An exciton in a dielectric quantum well

Both carriers lie in the midplane of a slab of width L = 0.25, with 4 times its surroundings' permittivity, so v = 1/r + 2Σ 0.6ⁿ/√(r² + 0.0625n²) over n ≥ 1. In excitonic units the relative motion in the continuum plane has H = −½∇² + V, with V = −v. Enclose E, the lowest level with angular momentum m = 1.

Bounds are rounded outwards (lower ones down, upper ones up), and coefficients so as to lower each tangent and raise the parabola. Gaps and percentages come from the printed numbers.

On radial functions, with measure r dr, H = −½(d²/dr² + (1/r)d/dr) + 0.5/r² + V. Near 0, v ≈ 1/r + 7.330, and far out v ≈ 4/r − 0.9375/r³. Since V ≥ −4/r, the Coulomb level with no nodes, n = 3/2, gives E ≥ −4²/(2·1.5²) = −32/9. V is convex in 1/r, so it lies above its tangent at r = 0.82, −0.788 − 2.782/r. Hence E ≥ −0.788 − 2.782²/(2·1.5²) ≥ −2.508. V is concave in r², so it lies below the parabola −4.353 + 0.9162r² that touches at r = 1.2. Its frequency is ω = √1.8324, so E ≤ −4.353 + 2ω ≤ −1.645.

The positive function ψ = r (r + 0.34)^(0.476) exp(−2.13r) has
  Hψ/ψ = V − 2.26845 + 1.095/r + 3.11388/(r + 0.34) + 0.124712/(r + 0.34)².
Interval arithmetic shows that this exceeds −2.35 everywhere, so by Barta's theorem E does too.
Some values, each from the unrounded v:
r | r·v | V | tangent | parabola | Hψ/ψ
0.03 | 1.22 | −40.6 | −93.5 | −4.35 | 2.93
0.1 | 1.70 | −17.0 | −28.6 | −4.34 | −0.549
0.3 | 2.60 | −8.67 | −10.1 | −4.27 | −2.12
0.6 | 3.21 | −5.34 | −5.42 | −4.02 | −2.33
0.8 | 3.41 | −4.26 | −4.27 | −3.77 | −2.34
1 | 3.55 | −3.55 | −3.57 | −3.44 | −2.33
2 | 3.83 | −1.91 | −2.18 | −0.688 | −2.28
3 | 3.91 | −1.30 | −1.72 | 3.89 | −2.26
6 | 3.98 | −0.663 | −1.25 | 28.6 | −2.25

Temple's E ≥ ⟨H⟩ − variance/(ρ − ⟨H⟩) needs a floor ρ under all but one level of m = 1. The tangent at r = 1.8, with n = 5/2, gives −0.171 − 3.492²/(2·2.5²) ≥ −1.147. That is used as ρ. The trial φ = r (1 + (26/15)r)exp(−2.4r) has Hφ = r (434/75 − 4.992r)exp(−2.4r) + (V + 1/r)φ, so ⟨H⟩ ≈ 1.546 − 3.848 = −2.302, the first term being kinetic, with variance 0.00365. Subtracting 0.00365/1.16 gives E ≥ −2.306.

Lehmann's and Ritz's bounds from r (1 + (α − 2/3)r)exp(−αr), with a geometric sequence of α chosen afresh in each row. The moments (uncertified) are Ritz's, and the variance is that of the mixture with the highest Temple bound. Gaps are relative to the binding at the best upper bound.
functions | first α | ratio | ⟨r⟩ | ⟨v⟩ | variance | lower | upper | gap/binding | seconds, given the α
1 | 2.4 | – | 1.09 | 3.85 | 0.0036 | −2.3054 | −2.3022 | 0.0014 | 0.03
2 | 2.3 | 1.5 | 1.10 | 3.85 | 4.0e-4 | −2.30317 | −2.30283 | 1.5e-4 | 0.01
3 | 2.3 | 1.5 | 1.10 | 3.85 | 1.6e-4 | −2.30296 | −2.30283 | 5.6e-5 | 0.02
5 | 2 | 1.3 | 1.10 | 3.85 | 3.2e-5 | −2.302868 | −2.302840 | 1.2e-5 | 0.02
8 | 0.7 | 1.5 | 1.10 | 3.85 | 5.3e-7 | −2.30284269 | −2.30284225 | 1.9e-7 | 0.03

So −2.30284269 ≤ E ≤ −2.30284225. Half of the variance comes from r < 0.39 with one function, and from r < 3.2 with 8. Relative to the binding energy, the earlier lower bounds fall short of the best upper one by 54% (Coulomb), 8.9% (tangent) and 2.0% (Barta).

Varying L:
L | tangent | parabola | lower | upper
0.0875 | −3.197 | −1.909 | −3.0063 | −3.0061
0.175 | −2.781 | −1.763 | −2.5668 | −2.5667
0.25 | −2.508 | −1.645 | −2.3029 | −2.3028
0.35 | −2.233 | −1.512 | −2.0447 | −2.0446
0.7 | −1.665 | −1.197 | −1.5283 | −1.5282